Casimir bounds for Ni₆Cr₄ as a 10-site fragment of the triangular lattice

Sites 1, 2, 9, 10 are Cr³⁺ (s = 3/2); sites 3…8 are Ni²⁺ (s = 1). H = Σ J Sᵢ·Sⱼ over 14 bonds (model values, cm⁻¹):
J = 16 on 1–3, 1–4, 2–3, 2–5, 6–9, 7–10, 8–9, 8–10
J = 8 on 3–4, 3–5, 4–6, 5–7, 6–8, 7–8
Bound E₀, the lowest of its 186,624 energies, by splitting H into solvable pieces.

Bounds are rounded outwards (lower ones down, upper ones up). Gaps, the slack and its shares come from the printed numbers.

If H is a sum of pieces, E₀ is at least the sum of their lowest eigenvalues. S(A) sums the spins on the sites A, so S(A)² = Σ s(s+1) + 2Σ Sᵢ·Sⱼ. Two such spins of sizes a and b, coupled to c (written a ⊗ b → c), have S(A)·S(B) = [c(c+1) − a(a+1) − b(b+1)]/2. Images are under the 4 symmetries generated by (1 2)(4 5)(6 7)(9 10) and (1 9)(2 10)(3 8)(4 6)(5 7).

Minimizing each bond, E₀ ≥ −8×16×1×(3/2 + 1) − 6×8×1×(1 + 1) = −416. That would need S₃·S(1,2,4,5) = −2×2.5 − 2×2 = −9, below its minimum −6.

A star is a site with some of its neighbours. A linear program shares the couplings among stars:
  4 S₃·S(1,2,4,5) ≥ −4×1×(5 + 1) = −24; likewise S₈·S(6,7,9,10)
  4 S₄·S(1,3,6) ≥ −4×1×(7/2 + 1) = −18; likewise S₅·S(2,3,7), S₆·S(4,8,9) and S₇·S(5,8,10)
  12 S₁·S(3,4) ≥ −12×(3/2)×(2 + 1) = −54; likewise S₂·S(3,5), S₉·S(6,8) and S₁₀·S(7,8)
Pairs in several pieces get their full J: 12 + 4 = 16 on 1–3, 1–4; 2×4 = 8 on 3–4, 4–6 (and pairs equivalent by symmetry). So E₀ ≥ −2×24 − 4×18 − 4×54 = −336. No weights do better: ⟨Sᵢ·Sⱼ⟩ = −2 on 1–3, 2–3, 8–9, 8–10; −2.5 on 1–4, 2–5, 6–9, 7–10; −1 on 3–4, 3–5, 4–6, 5–7, 6–8, 7–8 obeys all such inequalities at this energy. But it makes S(1,3,4)² = 7.75 + 2×(−2 − 2.5 − 1) = −3.25, below its minimum 0.75.

Adding triangles:
  4 S₁·S(3,4) ≥ −4×(3/2)×(2 + 1) = −18; likewise S₂·S(3,5), S₉·S(6,8) and S₁₀·S(7,8)
  4 S(1,3,4)² ≥ 4×(1/2)×(3/2) = 3; likewise S(2,3,5)², S(6,8,9)² and S(7,8,10)²
  4 S₃·S(1,2) ≥ −4×1×(3 + 1) = −16; likewise S₈·S(9,10)
  4 S₄·S(1,6) ≥ −4×1×(5/2 + 1) = −14; likewise S₅·S(2,7), S₆·S(4,9) and S₇·S(5,10)
Pairs in several pieces get their full J: 8 + 2×4 = 16 on 1–3, 1–4; 2×4 = 8 on 4–6 (and pairs equivalent by symmetry). Subtract the squares' s(s+1) terms, 16×3.75 + 32×2 = 124. So E₀ ≥ −4×18 + 4×3 − 2×16 − 4×14 − 124 = −272.

Any state's mean energy bounds E₀ from above. A collinear state with 3, 4, 5, 9, 10 down frustrates 3–4, 3–5, 6–8, 7–8 and gives −8×24 − 2×8 + 4×8 = −176. In a coupled state Sᵢ acts as gᵢS(A) (projection theorem), with g = 1 at first. Joining A to B adds the energy K times the product S(A)·S(B), where K = Σ J gᵢgⱼ over the bonds between them:
  S₇ with S₁₀, 1 ⊗ 3/2 → 1/2: product (0.75 − 2 − 3.75)/2 = −2.5, K = 16, energy −40; g scales by (2 − 2.5)/0.75 = −2/3 and 5/3.
  S₂ with S₅, 3/2 ⊗ 1 → 1/2: product (0.75 − 3.75 − 2)/2 = −2.5, K = 16, energy −40; g scales by (3.75 − 2.5)/0.75 = 5/3 and −2/3.
  S₆ with S₉, 1 ⊗ 3/2 → 1/2: product (0.75 − 2 − 3.75)/2 = −2.5, K = 16, energy −40; g scales by (2 − 2.5)/0.75 = −2/3 and 5/3.
  S(2,5) with S₃, 1/2 ⊗ 1 → 1/2: product (0.75 − 0.75 − 2)/2 = −1, K = 16×(5/3) + 8×(−2/3) = 64/3, energy −64/3; g scales by (0.75 − 1)/0.75 = −1/3 and 4/3.
  S(6,9) with S(7,10), 1/2 ⊗ 1/2 → 1: product (2 − 0.75 − 0.75)/2 = 0.25, K = 0, energy 0; g scales by 1/2 and 1/2.
  S(6,7,9,10) with S₈, 1 ⊗ 1 → 0: product (0 − 2 − 2)/2 = −2, K = 2×8×(−1/3) + 2×16×(5/6) = 64/3, energy −128/3.
  S(2,3,5) with S₄, 1/2 ⊗ 1 → 3/2: product (3.75 − 0.75 − 2)/2 = 0.5, K = 8×(4/3) = 32/3, energy 16/3; g scales by (0.75 + 0.5)/3.75 = 1/3 and 2/3.
  S₁ with S(2,3,4,5), 3/2 ⊗ 3/2 → 0: product (0 − 3.75 − 3.75)/2 = −3.75, K = 16×(4/9) + 16×(2/3) = 160/9, energy −200/3.
So E₀ ≤ −3×40 − 64/3 − 128/3 + 16/3 − 200/3 = −736/3, with S = 0.

method | certified E₀ | relative gap to −255.40
14 bonds | ≥ −416.00 | 63%
+ 42 stars | ≥ −336.00 | 32%
+ 4 triangles | ≥ −272.00 | 6.5%
+ mixtures of S(A)², S(B)², S(A)·S(B) (0.2 s) | ≥ −272.00 | 6.5%
SDP, ⟨O†O⟩ ≥ 0 for O linear in the spins (15 moments, <0.1 s) | ≥ −318.55 | 25%
SDP, O quadratic (300 moments, 0.2 s) | ≥ −257.75 | 0.92%
collinear | ≤ −176.00 | 31%
coupled | ≤ −245.33 | 3.9%
matrix-product state (66 multiplets kept, S = 0, 0.4 s) | ≤ −255.40 | 0

Uncertified ⟨Sᵢ·Sⱼ⟩, averaged over images, in the matrix-product state (coupled state in brackets): −1.86 (−1.67) on 1–3, −2.34 (−2.50) on 1–4, 0.82 (0.67) on 3–4, −0.80 (0.00) on 4–6. The last split's slack, −255.4 + 272 = 16.6, divides among its pieces by how far their means in that state (from unrounded correlations) exceed their minima:
piece | mean | minimum | share with images
4 S₄·S(1,6) | −12.54 | −14 | 35%
4 S₁·S(3,4) | −16.8 | −18 | 29%
4 S(1,3,4)² | 3.95 | 3 | 23%
4 S₃·S(1,2) | −14.92 | −16 | 13%